The order of the low levels of Be₄¹⁴⁺ (line with spacings R, 2R/3 and R, R = 0.8 bohr)

Two electrons move in the continuum around fixed nuclei: Be(1), Be(2), Be(3) and Be(4) lie on a line in that order, with spacings R, 2R/3 and R, where R = 0.8. In atomic units Ĥ = h₁ + h₂ + 1/r₁₂, with h = −∇²/2 − 4/r_Be(1) − 4/r_Be(2) − 4/r_Be(3) − 4/r_Be(4). Energies omit the nuclear repulsion, 16/0.5333 + 2·16/0.8 + 2·16/1.3333 + 16/2.1333 ≈ 101.50. The point group is D∞h, of whose rotations about the z axis only multiples of 45° are used to sort the states. Levels are numbered 1¹Σg⁺, 2¹Σg⁺, … in each sector. How much of their order can be proved?

Bounds are rounded outwards (lower ones down, upper ones up). Gaps come from the printed numbers.

The states of h below −5.99 are counted by the eigenvalues above 1 of its Birman–Schwinger kernel. Expanding that in 2024 Sturmians, with a bound on the rest, shows that eigenvalue number 27 is at most 0.977, so there are only 26: 6×σg + 4×σu + 3×πu + 2×πg + δg + δu + φu. Gaussian orbitals |i⟩ approximate those, and πu + πg + 2×σg + σu more allow for correlation. Bounds on their residuals prove h ≥ Σ eᵢ|i⟩⟨i| − 5.99(1 − P), where P projects on all 33. These are the main ones used below, with their radius about the centre of charge, their mean inverse distance from each kind of centre (which shows where they sit) and their e:

orbital | √⟨r²⟩ | ⟨1/r_Be(1)⟩ | ⟨1/r_Be(2)⟩ | e
1σg | 0.418 | 0.99 | 3.27 | −24.937
1σu | 0.741 | 1.46 | 2.28 | −20.036
2σg | 1.06 | 2.26 | 1.18 | −17.741
2σu | 0.978 | 1.99 | 1.88 | −16.058
1πu | 0.75 | 0.89 | 1.60 | −13.683
3σg | 1.0 | 0.87 | 1.33 | −11.222
1πg | 1.1 | 1.00 | 1.15 | −10.844

Without repulsion a configuration has its bare energy, the sum of its e. A state with an electron outside P is only known to lie above −24.937 − 5.99 = −30.927, a ceiling on every bound from these orbitals. Bazley's projection restores part of the repulsion: by Cauchy–Schwarz, 1/r₁₂ is at least the operator that is (Q r₁₂ Q)⁻¹ on a set Q of configurations and 0 elsewhere, so that replacement lowers every level. Here Q holds all 1089 products, and the true Ĥ in the same space gives upper bounds (32 s). Each gap is relative to the level's distance below the one-electron ion at −24.935.

level | leading configuration (uncertified) | its bare energy | lower | upper | gap
1¹Σg⁺ | (1σg)² 99% | −24.937 − 24.937 = −49.874 | −47.666 | −47.485 | 0.80%
1³Σu⁺ | 1σg 1σu 99% | −24.937 − 20.036 = −44.973 | −43.715 | −43.684 | 0.17%
1¹Σu⁺ | 1σg 1σu 94% | −24.937 − 20.036 = −44.973 | −43.126 | −42.991 | 0.75%
1³Σg⁺ | 1σg 2σg over 99% | −24.937 − 17.741 = −42.678 | −41.677 | −41.656 | 0.13%
2¹Σg⁺ | 1σg 2σg 98% | −24.937 − 17.741 = −42.678 | −41.555 | −41.487 | 0.41%
2³Σu⁺ | 1σg 2σu 99% | −24.937 − 16.058 = −40.995 | −39.816 | −39.764 | 0.35%
2¹Σu⁺ | 1σg 2σu 92% | −24.937 − 16.058 = −40.995 | −39.400 | −39.178 | 1.6%
3¹Σg⁺ | (1σu)² 96% | −20.036 − 20.036 = −40.072 | −38.652 | −38.533 | 0.88%
1³Πu | 1σg 1πu over 99% | −24.937 − 13.683 = −38.620 | −37.299 | −37.258 | 0.33%
1¹Πu | 1σg 1πu 98% | −24.937 − 13.683 = −38.620 | −37.085 | −36.973 | 0.93%
3³Σu⁺ | 1σu 2σg 99% | −20.036 − 17.741 = −37.777 | −36.926 | −36.901 | 0.21%
3¹Σu⁺ | 1σu 2σg 95% | −20.036 − 17.741 = −37.777 | −36.319 | −36.153 | 1.5%
2³Σg⁺ | 1σg 3σg 52% | −24.937 − 11.222 = −36.159 | −35.100 | −35.069 | 0.31%
3³Σg⁺ | 1σu 2σu 53% | −20.036 − 16.058 = −36.094 | −35.076 | −35.038 | 0.38%
4¹Σg⁺ | 1σg 3σg 64% | −24.937 − 11.222 = −36.159 | −35.020 | −34.963 | 0.57%
5¹Σg⁺ | 1σu 2σu 36% | −20.036 − 16.058 = −36.094 | −34.879 | −34.757 | 1.2%
1³Πg | 1σg 1πg 99% | −24.937 − 10.844 = −35.781 | −34.759 | −34.722 | 0.38%
1¹Πg | 1σg 1πg 98% | −24.937 − 10.844 = −35.781 | −34.742 | −34.694 | 0.49%

The same calculation puts every other level at −33.858 or above, so exactly 8·1 + 2·2 + 6·3 + 2·6 = 42 states lie lower, counting each level's spin and spatial degeneracy. The proved order is 1¹Σg⁺ < 1³Σu⁺ < 1¹Σu⁺ < 1³Σg⁺ < 2¹Σg⁺ < 2³Σu⁺ < 2¹Σu⁺ < 3¹Σg⁺ < 1³Πu < 1¹Πu < 3³Σu⁺ < 3¹Σu⁺ < {2³Σg⁺, 3³Σg⁺} < 4¹Σg⁺ < {5¹Σg⁺, 1³Πg, 1¹Πg}, with chains of overlapping enclosures in braces. Within braces, 5¹Σg⁺ lies below 1¹Πg. Repulsion puts 3³Σg⁺ below 4¹Σg⁺, although 1σu 2σu starts 0.065 above 1σg 3σg.

Separate Temple–Lehmann bounds with correlated Gaussians narrow 1¹Σg⁺ to [−47.4962927, −47.4962461], 1³Σu⁺ to [−43.686451, −43.686261] and 1¹Σu⁺ to [−43.000144, −42.999860].

Where one configuration makes up at least half of both a triplet and a singlet of the same symmetry, the best of these enclosures test Hund's rule. The means are those of the pure configuration in each spin:

configuration | levels | ⟨r₁₂⟩ | ⟨1/r₁₂⟩ | singlet − triplet | lower level
1σg 1σu | 1³Σu⁺, 1¹Σu⁺ | 0.891, 0.646 | 1.32, 2.24 | [0.686117, 0.686591] | triplet
1σg 2σg | 1³Σg⁺, 2¹Σg⁺ | 1.09, 1.06 | 1.03, 1.22 | [0.101, 0.190] | triplet
1σg 2σu | 2³Σu⁺, 2¹Σu⁺ | 0.988, 0.943 | 1.22, 1.72 | [0.364, 0.638] | triplet
1σg 1πu | 1³Πu, 1¹Πu | 0.842, 0.749 | 1.39, 1.73 | [0.173, 0.326] | triplet
1σu 2σg | 3³Σu⁺, 3¹Σu⁺ | 1.43, 0.862 | 0.890, 1.72 | [0.582, 0.773] | triplet
1σg 3σg | 2³Σg⁺, 4¹Σg⁺ | 1.02, 1.01 | 1.12, 1.31 | [0.049, 0.137] | triplet
1σg 1πg | 1³Πg, 1¹Πg | 1.07, 1.06 | 1.09, 1.15 | [−0.020, 0.065] | undecided